A strict-correlation bound on the ground state of five electrons hopping on 9 sites of a triangular lattice

A finite lattice model has five spin-polarized electrons, at most one per site. Along two unit vectors at 60°, the sites are A (1,0), B (2,0), C (3,0), D (4,0), E (0,1), F (1,1), G (2,1), H (3,1), J (1,2):

   A B C D
  E F G H
     J

The Coulomb pair energy 36/r is rounded to w = 36, 21, 18, 14, 12, 10 at squared distances r² = 1, 3, 4, 7, 9, 13. An attraction −w to B (−50 on the site itself) gives the rounded site energies v = A −36, B −50, C −36, D −18, E −21, F −36, G −36, H −21, J −21. With n_i counting the particles on site i, the Hamiltonian is Ĥ = T + Σ v_i n_i + W, where W is the total repulsion and T hops with amplitude −t = −2 along the bonds AB, AE, AF, BC, BF, BG, CD, CG, CH, DH, EF, FG, FJ, GH, GJ. E₀ is its lowest eigenvalue.

Bounds are rounded outwards (lower ones down, upper ones up). Gaps come from the printed numbers.

The pair energies are
   B  C  D  E  F  G  H  J
A 36 18 12 36 36 21 14 18
B    36 18 21 36 36 21 21
C       36 14 21 36 36 18
D          10 14 21 36 14
E             36 18 12 21
F                36 18 36
G                   36 36
H                      21

Upper bounds. Without hopping, the best configuration (list of occupied sites) is ABDEJ, with repulsion 36 + 12 + 36 + 18 + 18 + 21 + 21 + 10 + 14 + 21 = 207 and site energy −146, so E₀ ≤ 61. A trial vector from diagonalizing 126 states gives E₀ ≤ 57.319, with ⟨n⟩ = A 0.66, B 0.79, C 0.43, D 0.97, E 0.93, F 0.03, G 0.09, H 0.15, J 0.95. Gaps are relative to the 3.681 that hopping gains.

Lower bounds. For any potential u, Ĥ = (T + Σ (v_i + u_i) n_i) + (W − Σ u_i n_i). The first part describes free fermions, and is at least the sum of its lowest filled levels, which are rounded down here. The second is classical, and is at least its minimum over the 126 configurations.
1. Take u = 0. The filled levels sum to −51.352 − 38.729 − 37.793 − 34.971 − 32.827 = −195.672. The classical minimum is 194, at ADEHJ. So E₀ ≥ −1.672 (gap 1603%).
2. Take u = −v, which leaves bare hopping. The filled levels sum to −7.389 − 4.286 − 1.694 − 0.519 + 1.314 = −12.574. The classical minimum is 207 − 146 = 61, at ABDEJ. So E₀ ≥ 48.426 (gap 242%).
3. Take the mean field of the trial occupations, Σ_{j≠i} w_ij ⟨n_j⟩, rounded and shifted: u = (35, 36, 47, 0, 13, 80, 68, 43, 9). The filled levels sum to −18.259 − 14.676 − 12.157 − 8.582 − 0.237 = −53.911. The classical minimum is 272 − 273 = −1, at ACFGH. So E₀ ≥ −54.911 (gap 3049%).
4. Maximize over u, which is Kohn–Sham theory with the strictly correlated functional, and round: u = (23, 35, 25, 0, 7, 33, 32, 11, 10). The filled levels sum to −19.578 − 17.971 − 15.022 − 12.215 − 11.442 = −76.228. The classical minimum is 229 − 97 = 132, at ABDEG (tied with ABDEJ, ABDHJ, ACDEJ, ACDFJ, ACEHJ, BCDEJ, BDEGJ and BDEHJ). So E₀ ≥ 55.772 (gap 42%).

Before u is rounded, mixtures of the free ground states and of the classical minima share one density, A 0.59, B 0.76, C 0.45, D 0.96, E 0.87, F 0.10, G 0.14, H 0.26, J 0.88 (uncertified; rounding makes them total 5.01). The determinant of the filled levels is itself a trial state, with energy at most 59.3. The gap of 1.547 has two sources: the trial vector lies 0.787 above step 4's sum of levels and 0.760 above its classical minimum. Eight of the vector's likeliest configurations are
configuration | repulsion W | Σu | W − Σu above its minimum | probability
ABDEJ | 207 | 75 | 0 | 0.338
BCDEJ | 209 | 77 | 0 | 0.207
ACDEJ | 197 | 65 | 0 | 0.161
BDEHJ | 195 | 63 | 0 | 0.089
ABCDJ | 227 | 93 | 2 | 0.030
ABDHJ | 211 | 79 | 0 | 0.027
BDEGJ | 216 | 84 | 0 | 0.025
ABDEG | 229 | 97 | 0 | 0.023

Changing the hopping, with u optimized anew and each gap relative to that hopping's gain:
t | E₀ ≥, with u = 0 | E₀ ≥, best u | E₀ ≤ | gap
1 | −0.5 | 59.745 | 60.149 | 47%
2 | −1.7 | 55.772 | 57.319 | 42%
8 | −20.8 | 21.42 | 27.34 | 18%
20 | −84.0 | −52.09 | −43.66 | 8.1%
80 | −456.3 | −427.73 | −416.80 | 2.3%